Cutting a C₂₄H₁₆ hydrocarbon with five hexagons into fragments: lower bounds in the Hubbard model

The molecule is C₂₄H₁₆, with the SMILES c1ccc(-c2c3ccccc3cc3cc4ccccc4cc23)cc1. Its 24 carbons, numbered in that order, have one π orbital each, and the 28 bonds are 1–2–…–22, 23–24, 1–24, 4–23, 5–22, 6–11, 13–22 and 15–20. The Hamiltonian is H = −t Σ hᵢⱼ + U Σ nᵢ↑nᵢ↓, where hᵢⱼ = Σσ (c†ᵢσ cⱼσ + h.c.) hops along a bond. Here t = 1 and U = 6, so energies are in units of t.

We bound E₀, the lowest energy of this finite lattice model with 24 π electrons, using interacting pieces of at most six atoms.

Bounds are rounded outwards (lower ones down, upper ones up). Gaps and percentages come from the printed numbers.

From above, the best determinant found, which breaks spin symmetry with |n↑ − n↓| up to 0.89, gives −8.986 and a matrix-product state of bond dimension 300 gives E₀ ≤ −11.401, with a hopping energy of −21.2. For a lower bound, put xᵢ = nᵢ − 1 and qᵢ = xᵢ²/2. Since Σxᵢ = 0, the on-site terms equal 6Σqᵢ. If H is cut into pieces, E₀ is at least the sum of their lowest eigenvalues, each taken over all electron numbers N and spins S (Anderson's bound).

Start with the stars (an atom and its neighbours). Each term is shared equally among those of the 24 pieces that contain it. Like pieces share a row.

piece | how many | N, S | energy ≥
−(1/2)(h₁₂ + h₂₃) + 2(q₁ + q₂ + q₃) | 7 | 3, 1/2 | −0.61804
−(1/2)(h₂₃ + h₃₄) + 2(q₂ + q₃) + (3/2)q₄ | 6 | 3, 1/2 | −0.64999
−(1/2)(h₃₄ + h₄₅ + h₄,₂₃) + 2(q₃ + q₂₃) + (3/2)(q₄ + q₅) | 5 | 4, 1 | −0.90854
−(1/2)(h₄₅ + h₅₆ + h₅,₂₂) + (3/2)(q₄ + q₅ + q₆ + q₂₂) | 1 | 4, 1 | −0.96901
−(1/2)(h₅₆ + h₆₇ + h₆,₁₁) + (3/2)(q₅ + q₆ + q₁₁) + 2q₇ | 2 | 4, 1 | −0.93910
−(1/2)(h₁₁,₁₂ + h₁₂,₁₃) + (3/2)(q₁₁ + q₁₃) + 2q₁₂ | 3 | 3, 1/2 | −0.68121

So E₀ ≥ −7×0.61804 − 6×0.64999 − 5×0.90854 − 0.96901 − 2×0.93910 − 3×0.68121 = −17.65976. The pieces' ground states disagree: ⟨h₆₇⟩ is 0.88 in {5, 6, 7, 11} but 1.17 in {6, 7, 8} (the symmetry-averaged trial state has 0.69), and ⟨q₅⟩ is 0.069 in {5, 6, 7, 11} but 0.152 in {4, 5, 6, 22} (the trial state has 0.075). Moving a little of a term to the piece where it contributes the higher energy raises the sum.

The next table tunes the shares, then adds a free-electron piece that spans the whole graph (its minimum is −Σ|one-electron levels|), and then lets overlapping pieces trade terms Sᵢ·Sⱼ, xᵢxⱼ and longer hops that cancel in the sum. A linking piece is a bond that those rings miss, with its neighbours if that makes at most six.

pieces | how many | atoms in each | equal | tuned | free piece | trades | gap/hopping energy | seconds
bonds | 28 | 2 | −30.72 | −30.58 | −25.40 | −25.40 | 66% | 2.3
stars | 24 | 3–4 | −17.66 | −14.54 | −14.54 | −14.40 | 14% | 3.8
connected triples | 40 | 3 | −19.46 | −17.00 | −17.00 | −16.96 | 26% | 7.0
hexagons with linking pieces | 6 | 6 | −14.55 | −14.06 | −14.06 | −13.96 | 12% | 11
connected sets of four | 66 | 4 | −18.94 | −14.00 | −14.00 | −13.54 | 10% | 67
bonds with all their neighbours | 28 | 4–6 | −16.90 | −13.41 | −13.41 | −13.02 | 7.6% | 53

For the bonds with all their neighbours, the three steps remove 63%, 0% and 7% of the equal shares' gap. The connected sets of four end above the hexagons with linking pieces, although the latter have up to six atoms.

Here is a whole certificate on the hexagons with linking pieces, with the shares from the column “tuned” rounded. A piece's slack is its mean in the trial state less its bound.

piece | copies | N, S | energy ≥ | slack
−(h₁₂ + h₁,₂₄ + h₂₃ + h₂₃,₂₄) − 0.6(h₃₄ + h₄,₂₃) + 6(q₁ + q₂ + q₂₄) + 5.7(q₃ + q₂₃) + 0.5q₄ | 1 | 6, 0 | −2.405 | 0.078
−0.4(h₃₄ + h₄,₂₃) − h₄₅ − 0.9h₅₆ − 0.8h₅,₂₂ + 0.3(q₃ + q₂₃) + 5.5q₄ + 6.2q₅ + 1.4q₆ + 0.8q₂₂ | 1 | 6, 0 | −1.723 | 0.451
−0.1h₅₆ − 0.2h₅,₂₂ − 0.3h₆,₁₁ − (h₁₁,₁₂ + h₁₂,₁₃) − 0.4h₁₃,₂₂ − 0.2q₅ + q₆ + 2.8q₁₁ + 6q₁₂ + 3.1q₁₃ + 1.8q₂₂ | 1 | 6, 0 | −1.631 | 0.485
−(h₆₇ + h₇₈ + h₈₉ + h₉,₁₀ + h₁₀,₁₁) − 0.7h₆,₁₁ + 3.6q₆ + 6(q₇ + q₈ + q₉ + q₁₀) + 3.2q₁₁ | 1 | 6, 0 | −2.794 | 0.457
−(h₁₃,₁₄ + h₁₄,₁₅ + h₂₀,₂₁ + h₂₁,₂₂) − 0.6h₁₃,₂₂ − 0.4h₁₅,₂₀ + 2.9(q₁₃ + q₁₅ + q₂₀) + 6(q₁₄ + q₂₁) + 3.4q₂₂ | 1 | 6, 0 | −2.739 | 0.727
−(h₁₅,₁₆ + h₁₆,₁₇ + h₁₇,₁₈ + h₁₈,₁₉ + h₁₉,₂₀) − 0.6h₁₅,₂₀ + 3.1(q₁₅ + q₂₀) + 6(q₁₆ + q₁₇ + q₁₈ + q₁₉) | 1 | 6, 0 | −2.773 | 0.465

So E₀ ≥ −2.405 − 1.723 − 1.631 − 2.794 − 2.739 − 2.773 = −14.065. The slacks add up to 2.663, which is this certificate's gap up to rounding, and 27% of that lies in the piece on {13, 14, 15, 20, 21, 22}. The best entry in the table of all the cuts gives −13.02 ≤ E₀ ≤ −11.401.